An electron in a hard sphere with a cubic field, an electric field and a magnetic field

In atomic units and without spin, H = ½(p + A)² − 20(x⁴ + y⁴ + z⁴ − 3x²y² − 3y²z² − 3z²x²) + 4z, with A = 2(−y, x, 0), in the continuum ball r < 1, with ψ = 0 at its wall. Enclose E, the lowest level with L_z ≡ 0 mod 4. Levels are counted within that sector.

Bounds are rounded outwards (lower ones and floors down, upper ones up). Gaps come from the printed numbers.

Split off U = −20(x⁴ + y⁴ + z⁴ − 3x²y² − 3y²z² − 3z²x²) + 4z + 2(x² + y²), which is at least −20 − 4 = −24 in the ball. The rest, including 2L_z, separates, and local energies bound its first levels:
level | orbital (m) | at least | with U = −24
1 | 1s | 4.93 | −19.07
2 | 2p (0) | 10.09 | −13.91
3 | 3d (0) | 16.60 | −7.40
4 | 2s | 19.73 | −4.27
5 | 4f (0) | 24.41 | 0.41
6 | 5g (−4) | 25.47 | 1.47
7 | 3p (0) | 29.83 | 5.83
8 | 5g (0) | 33.47 | 9.47
9 | 6h (−4) | 35.76 | 11.76
10 | 4d (0) | 41.35 | 17.35

Try f = (1 − r)Y(0, 0), where Y(ℓ, m) are normalized spherical harmonics with Condon–Shortley signs.
  (x⁴ + y⁴ + z⁴ − 3x²y² − 3y²z² − 3z²x²)Y(0, 0) = r⁴[(√70/42)Y(4, 4) + (1/3)Y(4, 0) + (√70/42)Y(4, −4)], and ⟨r⁴⟩ = 5/42.
  zY(0, 0) = r[(√3/3)Y(1, 0)], and ⟨r⟩ = 1/2.
  (x² + y²)Y(0, 0) = r²[(2/3)Y(0, 0) − (2√5/15)Y(2, 0)], and ⟨r²⟩ = 2/7.
With ⟨½p²⟩ = 5, E ≤ 5 + 8/21 ≤ 5.39, and the variance is 9.487. Temple's bound E ≥ ⟨H⟩ − variance/(ρ − ⟨H⟩) needs a floor ρ under level 2 but above ⟨H⟩, and −13.91 is too low.

To raise it, replace U by sU − 24(1 − s), so that every level rises with s. A floor ρ for one level then stays valid at larger s. There, each negative root of (H − ρ)v = μ(H − ρ)²v in a basis gives a floor ρ + 1/μ for one of the levels below (Lehmann). With 263 polynomials, and each s chosen beforehand from their Ritz values:
s | floor used | new floors, from level 1 | seconds, given the matrices
0.2 | 17.35 for level 10 | −14.21, −9.06, −2.78, 0.60, 5.10, 6.31, 10.69, 14.17, 16.93 | 0.02
0.3 | 16.93 for level 9 | −11.79, −6.64, −0.48, 3.02, 7.42, 8.72, 13.12, 16.52 | 0.02
0.4 | 16.52 for level 8 | −9.38, −4.23, 1.82, 5.43, 9.75, 11.14, 15.55 | 0.02
0.55 | 15.55 for level 7 | −5.78, −0.63, 5.25, 9.03, 13.22, 14.76 | 0.02
0.6 | 14.76 for level 6 | −4.58, 0.56, 6.40, 10.22, 14.37 | 0.02
0.75 | 14.37 for level 5 | −1.01, 4.14, 9.83, 13.79 | 0.02
0.9 | 13.79 for level 4 | 2.55, 7.69, 13.26 | 0.02
1 | 13.26 for level 3 | 4.90, 10.04 | 0.02
With ρ = 10.04 as the floor for level 2, the single function f gives about 5.381 − 9.487/4.659, so E ≥ 3.3.

Lehmann's lower bound is Temple's for the best mixture. Here it and Ritz's upper bound use polynomials in r, x, y and z that vanish at the wall, and Δ ≈ 5.14 is the distance to level 2.
degree | functions | Lehmann from 10.04 | Ritz | gap/Δ | seconds, given the matrices
1 | 1 | 3.3 | 5.4 | 0.41 | 0.003
2 | 3 | 3.4 | 5.2 | 0.35 | 0.003
3 | 6 | 4.50 | 5.02 | 0.10 | 0.003
4 | 10 | 4.53 | 5.01 | 0.093 | 0.003
5 | 17 | 4.71 | 4.93 | 0.043 | 0.003
7 | 40 | 4.9034 | 4.9093 | 0.0011 | 0.004
9 | 77 | 4.9065 | 4.9089 | 4.7e-4 | 0.006
11 | 134 | 4.908702 | 4.908737 | 6.8e-6 | 0.01
14 | 263 | 4.90873536 | 4.90873583 | 9.1e-8 | 0.04
The first floor, −13.91, is below E itself.

The best function has ⟨x⁴ + y⁴ + z⁴ − 3x²y² − 3y²z² − 3z²x²⟩ ≈ 0.0105 (f has 0), ⟨z⟩ ≈ −0.152 (f has 0) and ⟨x² + y²⟩ ≈ 0.176 (f has 0.190), and its largest weights are 0.9359 on Y(0, 0), 0.0572 on Y(1, 0), 0.0027 on Y(2, 0), 0.0021 on Y(4, 0) and 9.9e-4 on Y(4, −4) (uncertified).

Scaling the applied fields:
factor | steps in s | level 2's floor before | after | lower | upper
0.1 | 1 | 7.69 | 10.09 | 4.9348 | 4.9349
0.3 | 2 | 2.89 | 10.10 | 4.9350 | 4.9351
0.7 | 5 | −6.71 | 10.09 | 4.9302 | 4.9303
1 | 8 | −13.91 | 10.04 | 4.9087 | 4.9088
At factor 1.3 no bound was found.